Casimir bounds for Fe₁₄ as a 14-site fragment of the simple cubic lattice

All 14 sites are Fe³⁺ (s = 5/2). H = Σ J Sᵢ·Sⱼ over 21 bonds (model values, cm⁻¹):
J = 20 on 1–2, 1–3, 2–4, 2–8, 3–4, 3–10, 4–5, 4–6, 4–11, 5–7, 5–12, 6–7, 6–14, 8–9, 8–11, 9–12, 10–11, 10–13, 11–12, 11–14, 13–14
Bound E₀, the lowest of its 7.8×10¹⁰ energies, by splitting H into solvable pieces.

Bounds, including those in the coupled state's steps, are rounded outwards (lower ones down, upper ones up). Gaps, the slack and its shares come from the printed numbers.

If H is a sum of pieces, E₀ is at least the sum of their lowest eigenvalues. S(A) sums the spins on the sites A, so S(A)² = Σ s(s+1) + 2Σ Sᵢ·Sⱼ. Two such spins of sizes a and b, coupled to c (written a ⊗ b → c), have S(A)·S(B) = [c(c+1) − a(a+1) − b(b+1)]/2. Images are under the 8 symmetries generated by (2 3)(5 6)(8 10)(9 13)(12 14), (1 7)(2 5)(3 6)(8 12)(10 14) and (1 9)(2 8)(3 12)(4 11)(5 10)(6 14)(7 13).

Minimizing each bond, E₀ ≥ −21×20×(5/2)×(5/2 + 1) = −3675. That would need S₄·S(2,3,5,6,11) = −5×8.75 = −43.75, below its minimum −33.75.

A star is a site with some of its neighbours. A linear program shares the couplings among stars:
  10 S₄·S(2,3,5,6,11) ≥ −10×(5/2)×(25/2 + 1) = −337.5; likewise S₁₁·S(4,8,10,12,14)
  10 S₂·S(1,4,8) ≥ −10×(5/2)×(15/2 + 1) = −212.5 [8 images]
  10 S₁·S(2,3) ≥ −10×(5/2)×(5 + 1) = −150; likewise S₇·S(5,6), S₉·S(8,12) and S₁₃·S(10,14)
Pairs in several pieces get their full J: 2×10 = 20 on 1–2, 2–4, 2–8, 4–11 (and pairs equivalent by symmetry). So E₀ ≥ −2×337.5 − 8×212.5 − 4×150 = −2975. Bicliques such as S(1,4)·S(2,3) gain nothing.

Any state's mean energy bounds E₀ from above. A collinear state with 2, 3, 5, 6, 9, 11, 13 down satisfies every bond and gives −21×125 = −2625. In a coupled state Sᵢ acts as gᵢS(A) (projection theorem), with g = 1 at first. Joining A to B adds the energy K times the product S(A)·S(B), where K = Σ J gᵢgⱼ over the bonds between them:
  Align S(1,4,7,10) to 10: g = 1/4.
  Align S(2,9,11,13) to 10: g = 1/4.
  S(2,9,11,13) with S₈, 10 ⊗ 5/2 → 15/2: product (63.75 − 110 − 8.75)/2 = −27.5, K = 3×20×(1/4) = 15, energy −412.5; g scales by (110 − 27.5)/63.75 = 22/17 and −5/17.
  S(2,8,9,11,13) with S₅, 15/2 ⊗ 5/2 → 10: product (110 − 63.75 − 8.75)/2 = 18.75, K = 0, energy 0; g scales by (63.75 + 18.75)/110 = 3/4 and 1/4.
  S(2,5,8,9,11,13) with S₁₂, 10 ⊗ 5/2 → 15/2: product (63.75 − 110 − 8.75)/2 = −27.5, K = 20×(1/4) + 2×20×(33/136) = 250/17, energy −6875/17; g scales by (110 − 27.5)/63.75 = 22/17 and −5/17.
  S(2,5,8,9,11,12,13) with S₆, 15/2 ⊗ 5/2 → 10: product (110 − 63.75 − 8.75)/2 = 18.75, K = 0, energy 0; g scales by (63.75 + 18.75)/110 = 3/4 and 1/4.
  S(2,5,6,8,9,11,12,13) with S₁₄, 10 ⊗ 5/2 → 15/2: product (63.75 − 110 − 8.75)/2 = −27.5, K = 20×(1/4) + 2×20×(1089/4624) = 8335/578, energy < −396.56; g scales by (110 − 27.5)/63.75 = 22/17 and −5/17.
  S(2,5,6,8,9,11,12,13,14) with S₃, 15/2 ⊗ 5/2 → 10: product (110 − 63.75 − 8.75)/2 = 18.75, K = 0, energy 0; g scales by (63.75 + 18.75)/110 = 3/4 and 1/4.
  S(1,4,7,10) with S(2,3,5,6,8,9,11,12,13,14), 10 ⊗ 10 → 0: product (0 − 110 − 110)/2 = −110, K = 5×20×(35937/157216)×(1/4) + 3×20×(1/4)×(1/4) + 2×20×(1089/4624)×(1/4) + 2×20×(33/136)×(1/4) > 14.24616, energy < −1567.07.
So E₀ ≤ −412.5 − 6875/17 − 396.56 − 1567.07 < −2780.5, with S = 0.

method | certified E₀ | relative gap to −2881.4
21 bonds | ≥ −3675.0 | 28%
+ 88 stars | ≥ −2975.0 | 3.2%
+ 8 bicliques | ≥ −2975.0 | 3.2%
+ mixtures of S(A)², S(B)², S(A)·S(B) on pairs, ≤ 6 connected sites, stars or bicliques (0.1 s) | ≥ −2975.0 | 3.2%
SDP, ⟨O†O⟩ ≥ 0 for O linear in the spins (17 moments, <0.1 s) | ≥ −3675.1 | 28%
SDP, O quadratic (594 moments, 1 s) | ≥ −2885.7 | 0.15%
collinear | ≤ −2625.0 | 8.9%
coupled | ≤ −2780.5 | 3.5%
matrix-product state (80 multiplets kept, S = 0, 5 s) | ≤ −2881.4 | 0

Uncertified ⟨Sᵢ·Sⱼ⟩, averaged over images, in the matrix-product state (coupled state in brackets): −7.18 (−6.58) on 1–2, −6.60 (−6.58) on 2–4, −6.84 (−6.88) on 2–8, −6.49 (−6.29) on 4–11. The last split's slack, −2881.4 + 2975 = 93.6, divides among its pieces by how far their means in that state (from unrounded correlations) exceed their minima:
piece | mean | minimum | share with images
10 S₂·S(1,4,8) | −206.16 | −212.5 | 54%
10 S₁·S(2,3) | −143.6 | −150 | 27%
10 S₄·S(2,3,5,6,11) | −328.9 | −337.5 | 18%
Rounding makes the shares total 99%.